Ground-state phase diagram of the hard-core lattice gas on the chain

The infinite chain has a site at every integer x, and R is the distance between two sites. Each site has an occupation n = 0 or 1, and H = Σ V nᵢnⱼ − Σ μ nᵢ, counting each pair once, with couplings labelled by symmetry class. No two particles may form a pair of class 1 or 2.

class | R² | example | pairs per site
1 | 1 | 0 to 1 | 1
2 | 4 | 0 to 2 | 1
3 | 9 | 0 to 3 | 1
5 | 25 | −4 to 1 | 1

Bound the ground-state energy per site, E₀, for all real V₃, V₅ and μ.

With spatial averages θ = ⟨n⟩ and P = ⟨nᵢnⱼ⟩, the energy per site is E = −μθ + V₃P₃ + V₅P₅. An inequality that holds in every state of a small cluster can be averaged over all the cluster's symmetry images. That makes it a linear constraint on these moments in any configuration, periodic or not. Below, a, b, c, … are the values on a cluster's sites, in order, and brackets give the classes of their pairs.

On the straight row a at −3, b at 0, c at 2 [bc excluded; ab in class 3; ac in 5], the integer N = b+c−a has ⟨N⟩ = θ and ⟨N²⟩ = 3θ − 2P₃ − 2P₅, so N(N−1) ≥ 0 gives L₁ = θ − P₃ − P₅ ≥ 0.
On the straight row a at −2, b at −1, c at 0, d at 1, e at 2, f at 3 [ab, ac, bc, bd, cd, ce, de, df, ef excluded; be in 3; af in 5], L₂ = ⟨(1−b)(1−c)(1−d)(1−e)(1−f) + f(1−a)(1−b)(1−c)⟩ = 1 − 4θ + P₃ − P₅ ≥ 0.

These, with the obvious P₃ ≥ 0 and P₅ ≥ 0, enclose a polytope with 4 vertices. As E is linear, its least value at a vertex bounds E₀ from below.

vertex | k with Lₖ = 0 | θ | P₃ | P₅ | E
I | 1 | 0 | 0 | 0 | 0
II | 1, 2 | 1/3 | 1/3 | 0 | (V₃ − μ)/3
III | 2 | 1/4 | 0 | 0 | −μ/4
IV | 1, 2 | 1/5 | 0 | 1/5 | (V₅ − μ)/5

Periodic structures realize these:
I: the empty lattice.
II: particles only where x ≡ 0 mod 3 (3-site cell).
III: particles only where x ≡ 0 mod 4 (4-site cell).
IV: particles only where x ≡ 0 mod 5 (5-site cell).

As all 4 are realized, the bound is always exact. A realized vertex is a ground state wherever no adjacent vertex (in brackets) is lower:
I: V₃ ≥ μ (II), μ ≤ 0 (III), V₅ ≥ μ (IV).
II: μ ≥ V₃ (I), μ ≥ 4V₃ (III), 3V₅ + 2μ ≥ 5V₃ (IV).
III: μ ≥ 0 (I), 4V₃ ≥ μ (II), 4V₅ + μ ≥ 0 (IV).
IV: μ ≥ V₅ (I), 5V₃ ≥ 3V₅ + 2μ (II), 4V₅ + μ ≤ 0 (III).

The last table starts from the box in which each moment has its own range, and admits the Lₖ by cluster size. It counts the region's vertices and those that a structure realizes. The searches whose results were kept took 0.1 s, with candidate clusters and inequalities already listed.

inequalities | vertices | realized | relative volume
none | 8 | 1 | 360
up to 3 sites | 4 | 1 | 60.0
up to 6 sites | 4 | 4 | 1.00